Seven particles with a linear potential in two dimensions: the lowest level of each permutation symmetry

Seven particles of equal mass move in the two-dimensional continuum at zero total momentum, with H = Σpᵢ²/2m + Σv(rᵢⱼ) over 21 pairs and v(r) = r. Units are ħ = m = 1. Functions of their positions are sorted by Young diagrams, from the symmetric [7] to the antisymmetric [1,1,1,1,1,1,1]. Bound the bottom E of the spectrum for each diagram. Which orderings follow?

Bounds and ranges are rounded outwards (lower ends down, upper ends up). Gaps come from the printed numbers.

Pairs. At zero total momentum H is the sum over pairs of ap² + v with a = 2/7 (Hall–Post), so an even pair is above that operator's lowest even level, and an odd pair above its lowest odd one. These are at least 1.144 and 1.891. On average, even pairs outnumber odd ones by the diagram's content, Σ(column − row).
Stars. H is also half the sum, over each choice of a central particle, of the others moving independently around it in ap² + v with a = 1/6 (Lévy-Leblond). They must fill its levels as if each column of the diagram were one kind of fermion. Let Fₙ be the sum of the lowest n states; labels such as 1p count the levels within a partial wave. A column of length n then contributes [(7 − n)Fₙ + nFₙ₋₁]/2. The lowest states are at or above 0.956 (1s), 1.580 (1p ×2), 2.019 (2s) and 2.100 (1d ×2).
diagram | content | even, odd pairs | pairs: E ≥
[7] | 21 | 21, 0 | 24.02
[6,1] | 14 | 17.5, 3.5 | 26.63
[5,2] | 9 | 15, 6 | 28.50
[5,1,1] | 7 | 14, 7 | 29.25
[4,3] | 6 | 13.5, 7.5 | 29.62
[4,2,1] | 3 | 12, 9 | 30.74
[4,1,1,1] | 0 | 10.5, 10.5 | 31.86
[3,3,1] | 1 | 11, 10 | 31.49
[3,2,2] | −1 | 10, 11 | 32.24
[3,2,1,1] | −3 | 9, 12 | 32.98
[3,1,1,1,1] | −7 | 7, 14 | 34.48
[2,2,2,1] | −6 | 7.5, 13.5 | 34.10
[2,2,1,1,1] | −9 | 6, 15 | 35.22
[2,1,1,1,1,1] | −14 | 3.5, 17.5 | 37.09
[1,1,1,1,1,1,1] | −21 | 0, 21 | 39.71
Stars beat pairs for none of these; for [1,1,1,1,1,1,1] they give 3.5 F₆ ≥ 36.17.

Upper bounds come from one determinant for each column, a product that has exactly that symmetry because the columns fill nested sets of oscillator orbitals, the lowest being exp(−r²/2s), filled in the order x, y, xx, xy, …. With Q quanta, their internal kinetic energy is (Q + 6)/2s, and their potential energy is a sum of Talmi integrals Iₖ, the means of v in the densities r²ᵏ exp(−r²/2s). As v is concave in r², any tangent α + λr² lies above it, and that solvable problem bounds E from the same side (envelope theory). The gap to the best lower bound is relative to the trial state's kinetic energy.
diagram | Q | ⟨V⟩ | s | E ≤ | envelope: E ≤ | gap
[7] | 0 | 21I₀ | 0.373 | 24.12 | 26.14 | 1.2%
[6,1] | 1 | (35/2)I₀ + (7/2)I₁ | 0.392 | 26.79 | 28.97 | 1.8%
[5,2] | 2 | (59/4)I₀ + (11/2)I₁ + (3/4)I₂ | 0.409 | 29.35 | 31.67 | 8.7%
[5,1,1] | 2 | 14I₀ + 7I₁ | 0.408 | 29.42 | 31.67 | 1.7%
[4,3] | 3 | (51/4)I₀ + 6I₁ + (9/4)I₂ | 0.424 | 31.81 | 34.26 | 21%
[4,2,1] | 3 | (23/2)I₀ + (17/2)I₁ + I₂ | 0.423 | 31.94 | 34.26 | 11%
[4,1,1,1] | 4 | (81/8)I₀ + 10I₁ − (11/8)I₂ + (9/4)I₃ | 0.439 | 34.20 | 36.75 | 21%
[3,3,1] | 4 | (39/4)I₀ + (17/2)I₁ + (11/4)I₂ | 0.437 | 34.36 | 36.75 | 25%
[3,2,2] | 4 | 9I₀ + 10I₁ + 2I₂ | 0.436 | 34.44 | 36.75 | 19%
[3,2,1,1] | 5 | (131/16)I₀ + (181/16)I₁ − (27/16)I₂ + (51/16)I₃ | 0.451 | 36.58 | 39.16 | 30%
[3,1,1,1,1] | 6 | (25/4)I₀ + (107/8)I₁ − (7/2)I₂ + (39/8)I₃ | 0.463 | 38.90 | 41.50 | 34%
[2,2,2,1] | 6 | 6I₀ + (99/8)I₁ − (3/4)I₂ + (27/8)I₃ | 0.462 | 39.01 | 41.50 | 38%
[2,2,1,1,1] | 7 | (79/16)I₀ + (221/16)I₁ − (63/16)I₂ + (99/16)I₃ | 0.474 | 41.16 | 43.77 | 43%
[2,1,1,1,1,1] | 8 | 3I₀ + 17I₁ − 8I₂ + 9I₃ | 0.484 | 43.41 | 45.99 | 44%
[1,1,1,1,1,1,1] | 11 | (173/8)I₁ − (39/2)I₂ + (207/8)I₃ − (53/4)I₄ + (25/4)I₅ | 0.514 | 49.60 | 52.34 | 60%

What follows. The bounds order 80 of the 105 pairs of diagrams, through chains of these steps: [7] is below [6,1]; [6,1] is below [5,2] and [5,1,1]; [5,2] and [5,1,1] are below [4,3], [4,2,1] and [3,3,1]; [4,3] is below [4,1,1,1], [3,2,2], [3,2,1,1] and [2,2,2,1]; [4,2,1] is below [3,2,2], [3,2,1,1] and [2,2,2,1]; [4,1,1,1], [3,3,1] and [3,2,2] are below [3,1,1,1,1], [2,2,1,1,1] and [2,1,1,1,1,1]; and more. Among them is [5,1,1] < [4,3], where neither diagram comes from the other by moving boxes downwards. The step from [7] to [6,1] costs between 2.51 and 2.77.